Extended Bose–Hubbard model on the zigzag chain at filling 1

Each site of the infinite zigzag chain (short bonds join i to i + 1, and long bonds i to i + 2) holds any number of bosons, n = b†b. A site has 2 short bonds and 2 long bonds.
H = −Σ_short K_ij − ½ Σ_long K_ij + Σ_short n_i n_j + ½ Σ_long n_i n_j + Σ u_i, with K_ij = b_i†b_j + h.c. and u = n(n − 1).
Bound e, the lowest energy per site at mean density ⟨n⟩ = 1.

Bounds and percentage ranges are rounded outwards (lower ends down, upper ends up). Gaps and other percentages come from the printed numbers.

Anderson's bound writes H as a sum of overlapping cluster Hamiltonians h, each at least its lowest level. Single bonds need no chemical potential here. Each h conserves N = Σ n, so small N can be diagonalized (levels at or near the minimum are rounded down, to certified floors). For the tail of large N, h is bounded by a sum of one-site floors, since ±K_ij ≤ n_i + n_j, and n_i n_j ≥ 0.
A short bond has h = −K₁₂ + n₁n₂ + (1/3)(u₁ + u₂). On |1, 1⟩, |2, 0⟩ (symmetrized) it is [1, −2; −2, 2/3]. For N = 0…6 the lowest levels are 0, −1, −1.1736, −0.523, 0.95, 3.241, 6.344. For whole n the floor is (1/3)n² − (4/3)n ≥ n − 4 on each end, so h ≥ N − 8, which is at least −1 from N = 7 on.
A long bond has 1/2 times the h of a short bond.
So e ≥ −1.1736 − 0.5868 ≥ −1.761.

For the star of bonds around a site, let h be 0.73u − 0.87n at the centre, plus the mean of 0.2u − 0.24n − K + n n_centre over its 2 short neighbours, plus the mean of 0.07u − 0.11n − 0.5K + 0.5n n_centre over its 2 long neighbours. For N = 0…8 the lowest levels are 0, −1.366, −1.965, −2.206, −2.289, −2.292, −2.245, −2.161, −2.048, and none is below −1.909 from there to N = 38. For whole n the floor is 0.73n² − 3.1n ≥ 0.53n − 4.34 on the centre, 0.1n² − 0.72n ≥ 0.53n − 3.9 on each of 2 tips and 0.035n² − 0.34n ≥ 0.53n − 5.4 on each of 2 tips, so h ≥ 0.53N − 22.94, which is at least −2.27 from N = 39 on. The stars add up to H with u replaced by u − 1.22n, so e ≥ 1.22 − 2.292 ≥ −1.072.

Trial states bound e from above. The best Gutzwiller product of one-site states that was found has probabilities P(0), P(1), … ≈ 0.289, 0.466, 0.205, 0.037, 0.003, <0.001, … with |⟨b⟩| = 0.98. From its unrounded amplitudes, on-site energy 0.674, neighbours' interaction 1.5 and hopping −2.869 give e ≤ −0.695. Products of clusters of 2 sites, holding 1/2 of the short bonds, give −0.766. Matrix-product states of bond dimension 2, 4, 8 and 12 give −0.907, −0.945, −0.949 and −0.950.

In the table, a cluster's bonds first have equal weights within a class, each with its share of its ends. Then each u, n, K_ij and n_i n_j gets its own weight. The chemical potential is optimized for every entry. Sectors up to the listed N are certified one by one, on symmetric states, which hold the lowest level by Perron–Frobenius. A star's rim is the bonds among its tips. An asterisk means that the tail's floor is reached, so a higher N could do better. The stars worked out above go to a higher N than their row, and prove more. Gaps from the reweighted bounds to −0.950 are relative to T = 2.89, the size of the hopping energy in the matrix-product state.
clusters | sites | N ≤ | states in the largest sector | e ≥ (equal) | e ≥ (reweighted) | gap | seconds
bonds | 2, 2 | 24 | 13 | −1.761 | −1.761 | 28% | 0.1
triangles | 3 | 11 | 42 | −1.340 | −1.340 | 13% | 0.08
two triangles on one bond | 4 | 22 | 1156 | −1.175 | −1.156 | 7.1% | 1
stars | 5 | 37 | 27930 | −1.093 | −1.073* | 4.3% | 17
stars with their rims | 5 | 37 | 50730 | −1.104 | −1.068 | 4.1% | 40
6 consecutive sites | 6 | 26 | 85008 | −1.080* | −1.047* | 3.4% | 43

For the 6 consecutive sites, leaving the weights of n, of u or of the bonds unoptimized gives −1.058, −1.049 or −1.071. With all weights free, also making equivalent sites agree on every P(n) up to n = 4 gives −1.040. Thus −1.040 ≤ e ≤ −0.950, and the Gutzwiller bound is too high by 8.8% to 12% of T.

With the hopping scaled by s, using reweighted two triangles on one bond:
s | e ≥ | Gutzwiller e ≤ | its largest |⟨b⟩|
1/4 | 1.035 | 1.311 | 0.83
1/2 | 0.321 | 0.699 | 0.94
3/4 | −0.414 | 0.015 | 0.97
5/4 | −1.900 | −1.418 | 0.98
3/2 | −2.646 | −2.147 | 0.99
2 | −4.142 | −3.619 | 0.99
As e is concave in s, the true hopping energy at s = 1 is at least (−4.142 + 0.95)/1 = −3.192 and at most (−0.95 − 1.035)/0.75 < −2.646.